A correlation in the Ising ferromagnet on the bilayer Lieb lattice

The infinite bilayer Lieb lattice has sites A to F in each cell (x,y). The bonds are A–B, A–C, A–C(−1,0), A–E, A–E(0,−1), B–D, B–D(−1,0), B–F, B–F(0,−1), C–D, E–F and their translates, where a bare letter means cell 0. Each site has a spin + or −, and δᵢⱼ is 1 for equal spins and 0 otherwise. The Boltzmann weight has a factor (4/3)^δᵢⱼ for each bond. Up to a shift of the energy's zero, that is H = −ΣJσᵢσⱼ with βJ = 0.144. Bound ⟨δᵢⱼ⟩ on sites B and C, averaged over the lattice's symmetries, in any periodic Gibbs state.

Bounds are rounded outwards (lower ones down, upper ones up), and the gaps between them come from the printed numbers.

Averaging over lattice symmetries and reversing all spins keeps a state Gibbs. In a Gibbs state any finite set of free sites has Boltzmann probabilities given its boundary (the Dobrushin–Lanford–Ruelle equations), but the boundary's distribution is unknown. So any quantity's average lies between its least and greatest conditional mean, and terms that average to zero by symmetry may be added to it first. The tables give these conditional means, with one boundary state for each distinct row of means, and in each ⟨X⟩ is the wanted average.

Let site 0 = A be free, with the boundary 1 = B, 2 = C, 3 = C(−1,0), 4 = E, 5 = E(0,−1). Take X = (δ₁₂ + δ₁₃ + δ₁₄ + δ₁₅)/4.
boundary | odds +:− | X
+++++ | 1024:243 | 1
++++− | 64:27 | 3/4
+++−− | 4:3 | 1/2
++−−− | 3:4 | 1/4
+−−−− | 27:64 | 0
X is least at +−−−−, so ⟨X⟩ ≥ 0. X is greatest at +++++, so ⟨X⟩ ≤ 1.

Let sites 0 = C(−1,0) and 1 = A be free, with the boundary 2 = A(−1,0), 3 = D(−1,0), 4 = B, 5 = C, 6 = E, 7 = E(0,−1). Take X = δ₀₄, Y = δ₂₃ and V = (δ₁₃ + δ₂₃ + δ₄₅ + δ₄₆ + δ₄₇)/5. By symmetry ⟨X⟩ = ⟨Y⟩ and ⟨X⟩ = ⟨V⟩.
boundary | odds ++:+−:−+:−− | X | Y | V | X − (4/27)(X − Y) + (2/23)(X − V) | X + (1/7)(X − Y) + (1/10)(X − V)
++++++ | 4096:972:1728:729 | 0.6735 | 1 | 0.9548 | 0.697 | 0.599
+++++− | 256:108:108:81 | 52/79 | 1 | 289/395 | 0.702 | 0.602
++++−− | 64:48:27:36 | 16/25 | 1 | 63/125 | 0.705 | 0.602
+++−−− | 192:256:81:192 | 64/103 | 1 | 142/515 | 0.708 | 0.602
++−+++ | 256:108:108:81 | 27/79 | 1 | 131/395 | 0.440 | 0.249
++−++− | 64:48:27:36 | 9/25 | 1 | 63/125 | 0.442 | 0.254
++−+−− | 192:256:81:192 | 39/103 | 1 | 348/515 | 0.445 | 0.260
++−−−− | 1728:4096:729:3072 | 0.395 | 1 | 0.851 | 0.445 | 0.263
+−++++ | 1024:243:768:324 | 181/337 | 0 | 0.6481 | 0.448 | 0.60272
+−+++− | 64:27:48:36 | 13/25 | 0 | 59/125 | 0.447 | 0.599
+−++−− | 4:3:3:4 | 1/2 | 0 | 3/10 | 0.443 | 0.591
+−+−−− | 36:48:27:64 | 12/25 | 0 | 16/125 | 0.439 | 0.584
+−−+++ | 64:27:48:36 | 12/25 | 0 | 9/125 | 0.444 | 0.589
+−−+−− | 36:48:27:64 | 13/25 | 0 | 66/125 | 0.442 | 0.593
+−−−−− | 324:768:243:1024 | 181/337 | 0 | 0.752 | 0.4388 | 0.592
X − (4/27)(X − Y) + (2/23)(X − V) is least at +−−−−−, so ⟨X⟩ ≥ 0.4388. X + (1/7)(X − Y) + (1/10)(X − V) is greatest at +−++++, so ⟨X⟩ ≤ 0.6028.

Let sites 0 = C(−1,0), 1 = D(−1,0) and 2 = A be free, with the boundary 3 = A(−1,0), 4 = B(−1,0), 5 = B, 6 = C, 7 = E, 8 = E(0,−1). Take X = δ₀₄, Y = δ₁₂, V = δ₀₂ and W = (δ₀₃ + δ₁₄ + δ₁₅ + δ₂₆ + δ₂₇ + δ₂₈)/6. By symmetry ⟨X⟩ = ⟨Y⟩ and ⟨V⟩ = ⟨W⟩.
boundary | X | Y | V | W | X − (84/83)(X − Y) − (13/34)(V − W) | X − (9/8)(X − Y) + (5/12)(V − W)
++++++ | 181/289 | 0.589 | 0.617 | 0.707 | 0.623 | 0.547
+++++− | 169/277 | 1075/1939 | 1156/1939 | 3457/5817 | 0.553 | 5467/9972
++++−− | 13/22 | 79/154 | 4/7 | 130/231 | 0.509 | 0.507
+++−−− | 4/7 | 300/637 | 348/637 | 398/637 | 0.500 | 0.426
++−+++ | 13/22 | 79/154 | 13/22 | 545/924 | 0.512 | 0.504
++−++− | 4/7 | 25/49 | 4/7 | 151/294 | 0.48736 | 0.527
++−+−− | 16/29 | 103/203 | 16/29 | 323/609 | 0.499 | 0.511
++−−−− | 208/389 | 0.505 | 208/389 | 0.632 | 0.542 | 0.461
+−++++ | 117/298 | 0.5153 | 181/298 | 0.6514 | 0.534 | 0.512
+−+++− | 9/22 | 79/154 | 13/22 | 499/924 | 0.495 | 0.547
+−++−− | 3/7 | 25/49 | 4/7 | 25/49 | 0.488 | 0.546
+−+−−− | 13/29 | 103/203 | 16/29 | 233/406 | 0.517 | 0.506
+−−+++ | 3/7 | 300/637 | 373/637 | 400/637 | 0.488 | 0.459
+−−++− | 13/29 | 103/203 | 4/7 | 337/609 | 0.501 | 0.522
+−−+−− | 169/361 | 0.544 | 0.557 | 0.572 | 0.551 | 0.547
+−−−−− | 181/373 | 0.57576 | 0.54491 | 0.67470 | 0.626 | 0.533
X − (84/83)(X − Y) − (13/34)(V − W) is least at ++−++−, so ⟨X⟩ ≥ 0.4873. X − (9/8)(X − Y) + (5/12)(V − W) is greatest at +++++−, so ⟨X⟩ ≤ 5467/9972.

Using every such identity gives a linear program for the boundary states' probabilities. Each row below adds one set of free sites, which replaces any that it contains. Gaps are relative to |⟨δᵢⱼ⟩ − 1/2|, the distance from random states, which is 0.0221 at the last row's midpoint.
region added | unknowns | ⟨δᵢⱼ⟩ ≥ | ⟨δᵢⱼ⟩ ≤ | gap | time
each single site | 9 | 0.164 | 0.849 | 3100% | 0.01 s
C, D | 11 | 0.443 | 0.599 | 706% | <0.01 s
C(−1,0), A | 29 | 0.443 | 0.598 | 701% | 0.02 s
A, B | 51 | 0.443 | 0.598 | 701% | 0.02 s
C(−1,0), D(−1,0), A | 46 | 0.504 | 0.540 | 163% | 0.02 s
C(−1,0), A, C | 76 | 0.505 | 0.538 | 149% | 0.04 s
C(−1,0), D(−1,0), A, C | 70 | 0.509 | 0.536 | 122% | 0.03 s
C(−1,0), D(−1,0), A, C, D | 52 | 0.509 | 0.536 | 122% | 0.02 s
C(−1,0), D(−1,0), A, B, C, D | 34 | 0.509 | 0.534 | 113% | 0.02 s
E(0,−1), C(−1,0), D(−1,0), A, B, C, D | 80 | 0.5186 | 0.5256 | 32% | 0.1 s

In row 10, the range is [0.5068, 0.5462] from one region and its own symmetries alone, the same with identities between single sites and [0.5186, 0.5256] with those between pairs. With the weight (4/3)^(δᵢⱼ) changed to w^(δᵢⱼ), row 10 gives [0.5021, 0.5024] at w = 11/10, [0.5077, 0.5094] at w = 6/5, [0.5550, 0.6021] at w = 5/3 and [0.6409, 0.8594] at w = 5/2.